A donor in an oblate valley and a parabolic well

The masses along x, y and z are 1, 1 and 0.5. In effective atomic units H = ½p_x² + ½p_y² + p_z² + 9z² − 1/r. Enclose E, the lowest level with L_z = m = 1 and even parity under z → −z, in the 3D continuum.

Bounds are rounded outwards (lower ones down, upper ones up), and each ε up to which W ≥ 0 is proved is rounded down. Gaps and percentages come from the printed numbers.

Without the attraction the spectrum starts at E₀ = 3, the zero-point energy of the well.

Lowering every inverse mass to 1 and dropping the harmonic term leaves a Coulomb level with n = 2, so E ≥ −1/(2·1·2²) ≥ −0.1250. From above, the trial function r e^(−λr) with nℓ = 2p has ⟨H⟩ = 0.6λ² − 0.5λ + 13.5/λ², and λ = 2.3 gives E ≤ 4.5760.

To prove E ≥ ε, show that H − ε has no negative eigenvalue. For a share t of the kinetic energy, write H − ε = [t(p² + λ²)/2 − 1/r] + W. The bracket is diagonal in the Sturmians, which are Coulomb functions with the common exponent λ and ⟨1/r⟩ = 1. Its entries are tλn − 1, with n = radial nodes + ℓ + 1, so only the first few are negative. W is a sum of squares ‖Xψ‖². Projecting each Xψ on a few Sturmians can only lower it, and leaves a finite matrix (Bazley–Fox).

Take t = 1, λ = 0.39 and ε = 1.4239, so that W = 0.5|p_z − 3iz|² + 4.5z² + 0.00005 in this sector, where |X|² means X†X. Drop the last term, which is positive. Let c₁ to c₈ be ψ's coefficients on (nℓ) = 2p, 3p, 4p, 4f, 5p, 5f, 6p, 6f. The bracket is nonnegative on all others, and on these it gives
  −0.22c₁² + 0.17c₂² + 0.56c₃² + 0.56c₄² + 0.95c₅² + 0.95c₆² + 1.34c₇² + 1.34c₈².
Projected on n ≤ 4, the term in |p_z − 3iz|² adds
  219.97(c₁ − 1.5343c₂ + 0.98696c₃ + 2.1379c₄ − 0.23923c₅ − 0.76307c₆ + 0.0029556c₇ + 0.0077395c₈)²
  + 381.04(c₂ − 1.9334c₃ − 1.1886c₄ + 1.3771c₅ + 2.3645c₆ − 0.34561c₇ − 0.90503c₈)².
The term in z² adds
  227.58(c₁ − (3/2)c₂ + (3√10/10)c₃ + (8√15/15)c₄ − (√5/10)c₅ − (2√30/15)c₆)²
  + 398.27(c₂ − (3√10/5)c₃ − 1.1803c₄ + (3√5/5)c₅ + 2.2952c₆ − (2√35/35)c₇ − (8√15/35)c₈)².
The sum has the diagonal 447, 1809, 3278, 3070, 1464, 4479, 92.4, 626. Eliminating c₈ down to c₁ gives the pivots 626, 1.53, 252, 1.63, 40.2, 0.932, 0.478, 0.011. With no negative pivots, E ≥ 1.4239.

Now every square is projected on n ≤ N + 1 and ℓ ≤ max ℓ + 1. The upper bound is Rayleigh–Ritz's on n ≤ N, with its own λ, and both are checked in interval arithmetic.
N | max ℓ | functions | λ | t | lower | upper | gap/binding | seconds, given λ
2 | 1 | 1 | 2.4 | 0.086 | 2.61 | 4.6 | 9.6 | 0.03
3 | 2 | 2 | 2.8 | 0.064 | 2.64 | 4.3 | 8.0 | 0.02
4 | 3 | 4 | 2.1 | 0.081 | 2.697 | 3.47 | 3.7 | 0.03
6 | 5 | 9 | 2.1 | 0.069 | 2.741 | 3.12 | 1.8 | 0.03
8 | 7 | 16 | 2.1 | 0.063 | 2.765 | 2.98 | 1.0 | 0.03
11 | 10 | 30 | 2.5 | 0.047 | 2.779 | 2.90 | 0.58 | 0.03
15 | 14 | 56 | 3 | 0.035 | 2.7883 | 2.835 | 0.22 | 0.03
21 | 18 | 108 | 3 | 0.034 | 2.7910 | 2.810 | 0.092 | 0.04
29 | 22 | 198 | 4 | 0.021 | 2.79173 | 2.7997 | 0.038 | 0.08
41 | 28 | 378 | 5 | 0.014 | 2.79194 | 2.7942 | 0.011 | 0.2
56 | 36 | 684 | 6 | 0.01 | 2.79198 | 2.79240 | 0.0020 | 0.7
The binding energy obeys 0.20760 ≤ E₀ − E ≤ 0.20802, and relative gaps use its lower end. The earlier lower bounds fall short of the best upper one by 1410% (heaviest mass) and 659% (the worked projection).

At N = 29 and ε = 2.79173, W = 0.4895(p_x² + p_y²) + 0.9895|p_z − 3iz|² + 0.0945z² + 0.00877. Without the term in p_x² + p_y², the bound is 0.4; without |p_z − 3iz|², the bound is 2.7894; without z², the bound is 2.776.

Keeping only the lowest angular momenta, at N = 29 and the same λ, with t searched afresh:
max ℓ | its weight in ψ at N = 56 (uncertified) | lower | upper
1 | 0.5360 | 2.60 | 4.2
3 | 0.2369 | 2.695 | 3.39
5 | 0.1145 | 2.762 | 3.10
7 | 0.0562 | 2.780 | 2.97
9 | 0.0279 | 2.785 | 2.90

At N = 29 and λ = 4, a small t leaves more Sturmians with tλn < 1, and a large t makes W ≥ 0 fail sooner:
t | 1/(tλ) | W ≥ 0 is proved up to ε = | lower
0.002 | 125 | 2.9810 | none found
0.005 | 50.0 | 2.9525 | none found
0.01 | 25.0 | 2.9050 | 2.79180
0.021 | 11.9 | 2.8005 | 2.79173
0.042 | 5.95 | 2.6010 | 2.600

The best Ritz function's moments (uncertified), with the first trial's in brackets, are ⟨1/r⟩ ≈ 0.400 (1.15), ⟨x² + y²⟩ ≈ 12.3 (1.13), ⟨z²⟩ ≈ 0.166 (0.284), ⟨p_x² + p_y²⟩ ≈ 0.384 (4.23) and ⟨p_z²⟩ ≈ 1.50 (1.06).

Other levels, bounded the same way:
sector | level | lower | upper | level − E ≥ | ≤
m = 0, even in z | 1 | 2.09907 | 2.09908 | −0.69333 | −0.69290

Varying the coefficient of z²:
coefficient of z² | E₀ | binding at least | at most
1.44 | 1.2 | 0.19715 | 0.19719
5.76 | 2.4 | 0.20481 | 0.20579
9 | 3 | 0.20760 | 0.20802